Two strictly correlated electrons in a dot of 14 squares

In the continuous plane, the density ρ is constant on unit squares, listed with their lowest corners: A (1,0) 0.2, B (2,0) 0.25, C (0,1) 0.1, D (1,1) 0.1, E (2,1) 0.1, F (0,2) 0.05, G (1,2) 0.05, H (2,2) 0.1, J (3,2) 0.1, K (0,3) 0.2, L (1,3) 0.2, M (2,3) 0.2, P (3,3) 0.2, Q (2,4) 0.15. Pairs at distance d repel with w = 1/d. V is the least mean repulsion of any plan, a joint distribution of the 2 positions with density ρ.

Bounds on V are rounded outwards (lower ones down, upper ones up). Gaps come from the printed numbers.

With ∫rρ = (4.05, 4.9) and ∫r²ρ ≈ 25.833, the mean d² of a pair is at most 2(25.833 − 40.413/2) ≈ 11.25, which would need a fixed centre of mass. As w is falling and convex in d², V ≥ 0.298.

A plan on cell centres becomes a continuous one, with the same distances, when all particles slide together across their cells. This one gives V ≤ 0.335:
probability | cells | d² | repulsion, rounded
0.2 | AM | 10 | 0.3162
0.2 | BL | 10 | 0.3162
0.05 | BQ | 16 | 0.2500
0.1 | CP | 13 | 0.2774
0.05 | DP | 8 | 0.3536
0.05 | DQ | 10 | 0.3162
0.05 | EK | 8 | 0.3536
0.05 | EQ | 9 | 0.3333
0.05 | FJ | 9 | 0.3333
0.05 | GP | 5 | 0.4472
0.1 | HK | 5 | 0.4472
0.05 | JK | 10 | 0.3162

For a lower bound, take any plan and round each coordinate up or down at random, independently and without bias, to a mesh of spacing h. That adds a variance of h²/6 on average, so if w″ ≤ κ the repulsion rises by at most κh²/6 for each pair and axis, or κh²/3 in all. Lowering 1/d to (3c² − d²)/(2c³) for d < c makes κ = 2/c³. Whatever the plan, each cell's weight goes equally to its corners, giving node occupations m. So for any potential u on the nodes, the rounded plan costs at least the mesh bound, Σmu + min(repulsion − Σu), minimized over all their configurations. For h = 1 and c = 3.2, with an optimal u rounded:
y = 0, x = 1, 2, 3: m = 0.05, 0.1125, 0.0625; u = 0, 0.026, 0.015
y = 1, x = 0, 1, 2, 3: m = 0.025, 0.1, 0.1625, 0.0875; u = 0, 0.068, 0.107, 0.068
y = 2, x = 0, 1, 2, 3, 4: m = 0.0375, 0.075, 0.0875, 0.075, 0.025; u = 0.039, 0.115, 0.153, 0.13, 0.053
y = 3, x = 0, 1, 2, 3, 4: m = 0.0625, 0.125, 0.1375, 0.15, 0.075; u = 0.049, 0.13, 0.168, 0.145, 0.069
y = 4, x = 0, 1, 2, 3, 4: m = 0.05, 0.1, 0.1375, 0.1375, 0.05; u = 0.015, 0.077, 0.092, 0.077, 0.03
y = 5, x = 2, 3: m = 0.0375, 0.0375; u = 0.01, 0.003
Rounded down, Σmu is 0.1715 and the minimum is 0.1316, with particles at (3, 0) and (1, 4).

Finer meshes, with upper bounds from sliding plans across cells of side h (the best of which stands for V in gap/V), give
h | nodes | c | mesh bound | κh²/3, rounded up | V ≥ | V ≤ | gap/V | time
1 | 24 | 3.2 | 0.303 | 0.021 | 0.282 | 0.335 | 17% | 0.02 s
1/2 | 75 | 3 | 0.3127 | 0.0062 | 0.3065 | 0.3228 | 5.1% | 0.03 s
1/3 | 154 | 2.9 | 0.3151 | 0.0031 | 0.3120 | 0.3207 | 2.7% | 0.06 s
1/4 | 261 | 2.9 | 0.3155 | 0.0018 | 0.3137 | 0.3198 | 1.9% | 0.1 s
1/6 | 559 | 2.8 | 0.3168 | 0.0009 | 0.3159 | 0.3193 | 1.1% | 0.5 s
1/8 | 969 | 2.8 | 0.31696 | 0.00048 | 0.31648 | 0.31903 | 0.80% | 2 s

Averages over the finest plan (uncertified):
one electron in | its partner's position | distance
A, around (1.5, 0.5) | (2.5, 3.5) | 3.2
B, around (2.5, 0.5) | (1.6, 3.5) | 3.2
C, around (0.5, 1.5) | (3.1, 3.3) | 3.2
D, around (1.5, 1.5) | (3.1, 4.2) | 3.2
E, around (2.5, 1.5) | (1.3, 4.1) | 3.1
F, around (0.5, 2.5) | (3.6, 3.2) | 3.2
G, around (1.5, 2.5) | (3.6, 3.1) | 2.9
H, around (2.5, 2.5) | (0.7, 2.7) | 2.9
J, around (3.5, 2.5) | (0.6, 3.2) | 3.1
K, around (0.5, 3.5) | (3.0, 2.2) | 3.0
L, around (1.5, 3.5) | (2.6, 0.6) | 3.2
M, around (2.5, 3.5) | (1.5, 0.5) | 3.2
P, around (3.5, 3.5) | (0.9, 1.9) | 3.2
Q, around (2.5, 4.5) | (2.0, 1.4) | 3.2